Moment hierarchy for the spin-5/2 Heisenberg model on a six-coordinated tetragonal net, J = (1, 1)

Spins 5/2 sit on an infinite six-coordinated tetragonal net. Its 3D cell has four sites (A1 to A4), and A3(1,0,0) is A3 shifted by (1,0,0) cells. Each cell's twelve bonds form two symmetry classes:
class 1, J₁ = 1: A1–A3(1,0,0), A1–A3(1,0,−1), A2–A4(0,1,0), A2–A4(0,1,1) (making chains)
class 2, J₂ = 1: A1–A2, A1–A2(0,0,2), A1–A4, A1–A4(0,0,2), A2–A3, A2–A3(0,0,−2), A3–A4, A3–A4(0,0,2) (making one-dimensional strands)
H = Σ J Sᵢ·Sⱼ counts each bond once, with ħ = 1. Bound the ground-state energy per site, e.

Bounds and proved ranges are rounded outwards (lower ends down, upper ends up). Gaps and percentages come from the printed numbers.

Let c₁, c₂ be the means of ⟨S·S⟩ over each class. Then e = c₁ + 2c₂. Squares give a first bound. Their four-spin terms cancel by S×S = iS, and an unbonded pair is given its extreme S·S.
Let S be A1's spin, and L₁ the sum over A3(1,0,0), A3(1,0,−1) and L₂ the sum over A2, A2(0,0,2), A4, A4(0,0,2). For U = −16S − 2.5 L₁ − 2.5 L₂ + iS×(L₁ + L₂) and V = 40 + S·(L₁ + L₂),
  0 ≤ U†·U + V² = 3840 + 186S·L₁ + 186S·L₂ + 15L₁² + 30L₁·L₂ + 15L₂².
On average S·L₁ = 2c₁, S·L₂ = 4c₂, L₁² ≤ 30, L₁·L₂ ≤ 50 and L₂² ≤ 110, so 372c₁ + 744c₂ ≥ −7440.
Multiplying by 0.002688 gives e ≥ −19.99872 + R, with the remainder R = 0.00007 c₁ + 0.00013 c₂ (rounded away from zero). Since c₁ ≥ −35/4 and c₂ ≥ −35/4, R ≥ −0.00175. So e ≥ −20.0005.

Any state bounds e from above. These repeat a unit along the given cell vectors, perhaps with commuting or disjoint gates on top, so that interval arithmetic can evaluate them on the infinite lattice.
optimized unit | repeated by | e ≤
eight unentangled spins | (1,1,0) (1,−1,−1) (0,0,1) | −18.75 + 10⁻⁶
eight spins with 24 commuting gates exp(−iθSᶻSᶻ), one a bond, in local axes | (1,1,0) (1,−1,−1) (0,0,1) | −19.3852
four 6-site clusters | (1,1,0) (1,−1,−1) (0,0,3) | −19.0204
four 6-site clusters joined by twelve 2-site gates | (1,1,0) (1,−1,−1) (0,0,3) | −19.1379

The matrix ⟨P†Q⟩ over any list of operators is positive semidefinite in every state. A ground state averaged over symmetries keeps its energy, so entries can be equated under translations and 16 point operations, and many vanish or coincide by spin symmetries and time reversal. Optimizing over the remaining entries, or moments, is a semidefinite program, whose dual certificate is verified in interval arithmetic. The list is centred on A1, with 1 included, and reach is the sum of an operator's sites' distances from the centre, in bonds. For example, with A1, A3(1,0,0), A2 as sites 0 to 2, the matrix's real part, summed over components, includes
P \ Q | S₀ | S₁ | S₂ | iS₀×S₁ | iS₀×S₂
S₀ | 35/4 | c₁ | c₂ | −c₁ | −c₂
S₁ | c₁ | 35/4 | ⟨S₁·S₂⟩ | c₁ | 0
S₂ | c₂ | ⟨S₁·S₂⟩ | 35/4 | 0 | c₂
iS₀×S₁ | −c₁ | c₁ | 0 | 1225/16 − c₁ − ⟨(S₀·S₁)²⟩ | (35/4)⟨S₁·S₂⟩ − Re⟨(S₀·S₁)(S₀·S₂)⟩
iS₀×S₂ | −c₂ | 0 | c₂ | (35/4)⟨S₁·S₂⟩ − Re⟨(S₀·S₁)(S₀·S₂)⟩ | 1225/16 − c₂ − ⟨(S₀·S₂)²⟩

rung | operators added (how many) | moments | e ≥ | relative gap to −19.3852 | uncertified c₁, c₂ | seconds
1 | Sᵢ to reach 1 (7) | 8 | −26.2501 | 35% | −8.75, −8.75 | <0.1
2 | Sᵢ to reach 2 (30) | 48 | −26.2501 | 35% | −8.75, −8.75 | <0.1
3 | Sᵢ·Sⱼ on bonds to reach 3 (36) | 153 | −26.2501 | 35% | −8.75, −8.75 | <0.1
4 | Sᵢ×Sⱼ on bonds to reach 3 (36) | 344 | −19.8463 | 2.4% | −6.63, −6.61 | 0.1
5 | rank-2 SᵢSⱼ on bonds to reach 3 (36) | 344 | −19.8338 | 2.3% | −6.63, −6.60 | 0.1
6 | products of spins two steps apart to reach 2 (114) | 1195 | −19.5950 | 1.1% | −6.50, −6.55 | 0.9
7 | three-spin products to reach 2 (60) | 1274 | −19.5892 | 1.1% | −6.49, −6.55 | 1
8 | Sᵢ to reach 4 (197); Sᵢ·Sⱼ on bonds to reach 5 (144) | 4001 | −19.5278 | 0.74% | −6.48, −6.53 | 29
Rank 2 is the symmetric traceless part of the tensor product, and pairs two steps apart get all three products. Three-spin products live on connected triples, as Sᵢ(Sⱼ·Sₖ) and Sᵢ·(Sⱼ×Sₖ). The levels of a two-arm star require 2c₁ ≥ −15, but rungs 1, 2 and 3 have −17.50, −17.50 and −17.50. Rung 4 has −13.26.

Starting from rung 7's −19.5892, each group of operators is either dropped or extended by one shell, and the extensions' gains were used to choose rung 8:
operators | e ≥ if dropped | next reach (how many) | moments | e ≥ if extended
Sᵢ | −19.9285 | 3 (90) | 1690 | −19.5695
Sᵢ·Sⱼ on bonds | −19.6089 | 5 (144) | 2213 | −19.5884
Sᵢ×Sⱼ on bonds | −19.6714 | 5 (144) | 3149 | −19.5772
rank-2 SᵢSⱼ on bonds | −19.5892 | not run | – | –
products of spins two steps apart | −19.7196 | not run | – | –
three-spin products | −19.5950 | 3 (180) | 2318 | −19.5773
Dropping Sᵢ costs most, 0.3393 or 166% of that rung's gap. Of the extensions that were run, that of Sᵢ gains most, 0.0197 or 9.7% of that rung's gap. Adding Sᵢ×Sⱼ on bonds gained 6.4038 at first, but only 0.0822 of that is lost by dropping them now.

Rung 8 raises the −20.0005 worked out above to −19.5278, with a separate certificate that isn't printed. So −19.5278 ≤ e ≤ −19.3852, which is 0.6352 to 0.7778 below the unentangled state's −18.75. Quantum Monte Carlo on 896 sites at temperature 1/20 gives an uncertified −19.4763 ± 0.0031, 36% of the way from the lower bound to the upper. Minimizing and maximizing a mean under rung 7 and e ≤ −19.3852 bounds it too.
symmetry-averaged mean | rung 8, uncertified | best trial state | proved range
c₁ | −6.477 | −6.462 | −6.826 to −6.004
c₂ | −6.525 | −6.462 | −6.691 to −6.279
S·S on A1–A1(0,0,1) (2 steps) | 6.014 | not run | 5.342 to 6.243
S·S on A1–A3 (2 steps) | 6.167 | not run | ≥ 5.781
S·S on A1–A2(0,0,1) (3 steps) | −6.005 | not run | −6.619 to −5.109
S·S on A1–A3(1,0,1) (3 steps) | −6.014 | not run | −6.600 to −5.222
S·S on A1–A3(0,0,1) (4 steps) | 5.993 | not run | not run

At other values of J₂, rung 7 and a state with commuting gates, its repeating unit and angles chosen afresh for each row, give these bounds, beside the rung's uncertified means:
J₂ | e ≥ | e ≤ | relative gap | c₁ | c₂ | S·S on A1–A1(0,0,1)
0.25 | −9.9920 | −9.8610 | 1.3% | −6.95 | −6.08 | 6.04
0.5 | −13.1145 | −12.9795 | 1.0% | −6.75 | −6.36 | 6.08
0.75 | −16.3302 | −16.1655 | 1.0% | −6.60 | −6.48 | 6.07
1.25 | −22.8739 | −22.6241 | 1.1% | −6.40 | −6.59 | 6.02
1.5 | −26.1752 | −25.8747 | 1.2% | −6.33 | −6.62 | 5.99
2 | −32.8094 | −32.3971 | 1.3% | −6.21 | −6.65 | 5.93